The best shape of cluster for the extended Hubbard model on the square lattice at n = 3/4

Spin-½ electrons move on an infinite two-dimensional lattice. The bond vectors, in the lattice basis, are (1,0), (0,1). Each site has four bonds.

  H = Σ_bonds [−t T_ij + V n_i n_j] + Σ_sites U d_i,

with T_ij = Σ_σ (c†_iσ c_jσ + h.c.), n_i = n_i↑ + n_i↓ and d_i = n_i↑ n_i↓. Here t = 1, V = −0.5 and U = 2. There are n = 3/4 electrons per site, and e is the ground-state energy per site.

Which of these clusters of six sites gives the highest lower bound on e? Sites are named by position, so 10 is the site at (1,0).
  (a) 00 01 02 10 12 20
  (b) 00 01 02 11 20 21
  (c) 02 10 11 12 13 21
  (d) 02 10 11 12 13 22
  (e) 01 02 10 11 21 22
  (f) 00 01 02 10 11 20
  (g) 00 01 02 10 11 21
  (h) 01 02 10 11 12 21
  (i) 00 01 02 10 11 12

Bounds are rounded outwards (lower ones down, upper ones up). Gaps come from the printed numbers.

Averaging a ground state over the lattice's symmetries keeps its energy and gives equivalent terms equal means. So if a cluster operator h has the same total coefficient, for each type of term, as one cell of H − μ Σ n_i, then e − 0.75μ = ⟨h⟩, which is at least the lowest level λ of h over all sectors of particle number and Sᶻ. Each bound has its own best μ, and a cluster's means refer to a mixture of the lowest states of h with the right density. A cell has two bonds, so with the sites numbered as listed, equal weights are:
cluster | bonds | shape | weight of a bond | of a site
(a) | 12 14 23 35 46 | path | 2/5 | 1/6
(b) | 12 23 24 46 56 | tree | 2/5 | 1/6
(c) | 14 23 34 36 45 | tree | 2/5 | 1/6
(d) | 14 23 34 45 46 | tree | 2/5 | 1/6
(e) | 12 14 34 45 56 | tree | 2/5 | 1/6
(f) | 12 14 23 25 45 46 | 4-ring, two dangling sites | 1/3 | 1/6
(g) | 12 14 23 25 45 56 | 4-ring, two dangling sites | 1/3 | 1/6
(h) | 12 14 25 34 45 46 | 4-ring, two dangling sites | 1/3 | 1/6
(i) | 12 14 23 25 36 45 56 | two 4-rings | 2/7 | 1/6

Upper bounds come from trial states. Uncorrelated sites, filled at random so as to minimize just the on-site terms, have energy −0.5625. A Hartree–Fock state with no appreciable local spins and about equal densities on all sites gives e ≤ −1.7634. Separate strips holding 7/8 of the bonds, in matrix-product states of bond dimension 50, give e ≤ −1.6383. A gap is the distance from a lower bound to −1.7634, relative to the energy −0.5625 + 1.7634 = 1.2009 gained over the uncorrelated sites.

Each bound is at its best μ. N lists the particle numbers in one optimal mixture, with uncertified probabilities.
cluster | equal weights | optimized weights | gap | N | seconds
(a) | −2.7142 | −2.6048 | 70% | 4 (0.50), 5 (0.50) | 0.4
(b) | −2.7032 | −2.4279 | 55% | 2 (0.02), 4 (0.50), 5 (0.42), 6 (0.06) | 0.7
(c) | −2.7028 | −2.3951 | 53% | 4 (0.75), 6 (0.25) | 0.3
(d) | −2.6311 | −2.1927 | 36% | 2 (0.15), 3 (0.26), 4 (0.01), 5 (0.10), 6 (0.47), 8 (0.01) | 0.5
(e) | −2.6850 | −2.4203 | 55% | 3 (0.115), 4 (0.270), 5 (0.615) | 0.4
(f) | −2.4228 | −2.2234 | 38% | 4 (0.54), 5 (0.42), 6 (0.04) | 0.2
(g) | −2.3832 | −2.2154 | 38% | 2 (0.16), 4 (0.43), 6 (0.41) | 0.4
(h) | −2.4066 | −2.1755 | 34% | 4 (0.708), 5 (0.085), 6 (0.207) | 0.5
(i) | −2.2139 | −2.1614 | 33% | 3 (0.25), 4 (0.37), 6 (0.38) | 0.2

Cluster (i) is best either way. Reweighting helps (d) most, by 0.4384.

The weights of (a), at μ = −2.09, round to
  h = −0.61 T_12 − 0.96(T_14 + T_23)/2 − 0.43(T_35 + T_46)/2 + 1.17(d_1 + d_2)/2 + 0.69(d_3 + d_4)/2 + 0.14(d_5 + d_6)/2 − 0.29 n_1 n_2 − 0.46(n_1 n_4 + n_2 n_3)/2 − 0.25(n_3 n_5 + n_4 n_6)/2 + 1.14(n_1 + n_2)/2 + 0.75(n_3 + n_4)/2 + 0.2(n_5 + n_6)/2.
With 0, 1, 2, … electrons the lowest levels are about 0.00, −0.39, −0.78, −0.90, −1.037, −1.038, −1.027, −0.86, −0.70, −0.24, 0.24, 1.20, 2.18. The proved minimum gives e ≥ −1.0381 − 2.09 × 0.75 = −2.6056. A separate certificate, not shown, has less rounded coefficients, and its own minimum over all particle numbers gives −2.6048.

The weights of (h), at μ = −1.39, round to
  h = −0.2(T_12 + T_25)/2 − 0.99(T_14 + T_45)/2 − 0.81(T_34 + T_46)/2 + 0.45(d_1 + d_5)/2 + 0.13 d_2 + 0.2(d_3 + d_6)/2 + 1.22 d_4 − 0.08(n_1 n_2 + n_2 n_5)/2 − 0.45(n_1 n_4 + n_4 n_5)/2 − 0.47(n_3 n_4 + n_4 n_6)/2 + 0.27(n_1 + n_5)/2 + 0.07 n_2 + 0.33(n_3 + n_6)/2 + 0.72 n_4.
The levels are about 0.00, −0.53, −1.05, −1.093, −1.133, −1.133, −1.134, −1.100, −1.05, −0.95, −0.83, −0.10, 0.78. The proved minimum gives e ≥ −1.1341 − 1.39 × 0.75 = −2.1766. A separate certificate with less rounded coefficients gives −2.1755.

For (i), at μ = −1.75, h is the sum over rows of the coefficient times the average of the operators.
operators | equal share | mean at equal shares (uncertified) | optimized coefficient, rounded
T_ij, total −2:
  T_12, T_23, T_45, T_56 | 4/7 | 0.86 | −1.25
  T_14, T_36 | 2/7 | 1.24 | −0.3
  T_25 | 1/7 | 0.88 | −0.45
d_i, total 2:
  d_1, d_3, d_4, d_6 | 2/3 | 0.10 | 0.79
  d_2, d_5 | 1/3 | 0.11 | 1.21
n_i n_j, total −1:
  n_1 n_2, n_2 n_3, n_4 n_5, n_5 n_6 | 4/7 | 0.50 | −0.67
  n_1 n_4, n_3 n_6 | 2/7 | 0.46 | −0.04
  n_2 n_5 | 1/7 | 0.48 | −0.29
n_i, total 1.75:
  n_1, n_3, n_4, n_6 | 2/3 | 0.76 | 0.83
  n_2, n_5 | 1/3 | 0.72 | 0.92
The levels are about 0.00, −0.41, −0.830, −0.849, −0.850, −0.837, −0.848, −0.59, −0.35, −0.10, 0.16, 0.83, 1.50. The proved minimum gives e ≥ −0.8496 − 1.75 × 0.75 = −2.1621. A separate certificate with less rounded coefficients gives −2.1614. Equal weights let ⟨T_14⟩ exceed ⟨T_12⟩ by 0.38, and the optimum brings both to about 0.93.

The gap 0.3980 of (i) splits among the terms of H by the difference of their uncertified means:
term | coefficient per site | mean in the bound | in the best trial state | part of the gap
T_ij | −2 | 0.9305 | 0.7791 | 0.303
d_i | 2 | 0.1075 | 0.1406 | 0.066
n_i n_j | −1 | 0.5154 | 0.4866 | 0.029

Two shapes can share H, each adding its own λ. Pairing (i) with (h) gives −2.1611, and pairing it with (a), (b), (c), (d), (e), (f) or (g) gains nothing at this precision.

Result: −2.1611 ≤ e ≤ −1.7634, a gap of 33%. The lower bound comes from pairing (i) with (h), by a separate certificate that is not shown.

With U and V tripled, the optimized bounds become (a) −3.2204, (b) −3.1079, (c) −3.0711, (d) −2.9923, (e) −3.0949, (f) −2.9761, (g) −2.9809, (h) −2.9471 and (i) −2.9537, so now (h) is best.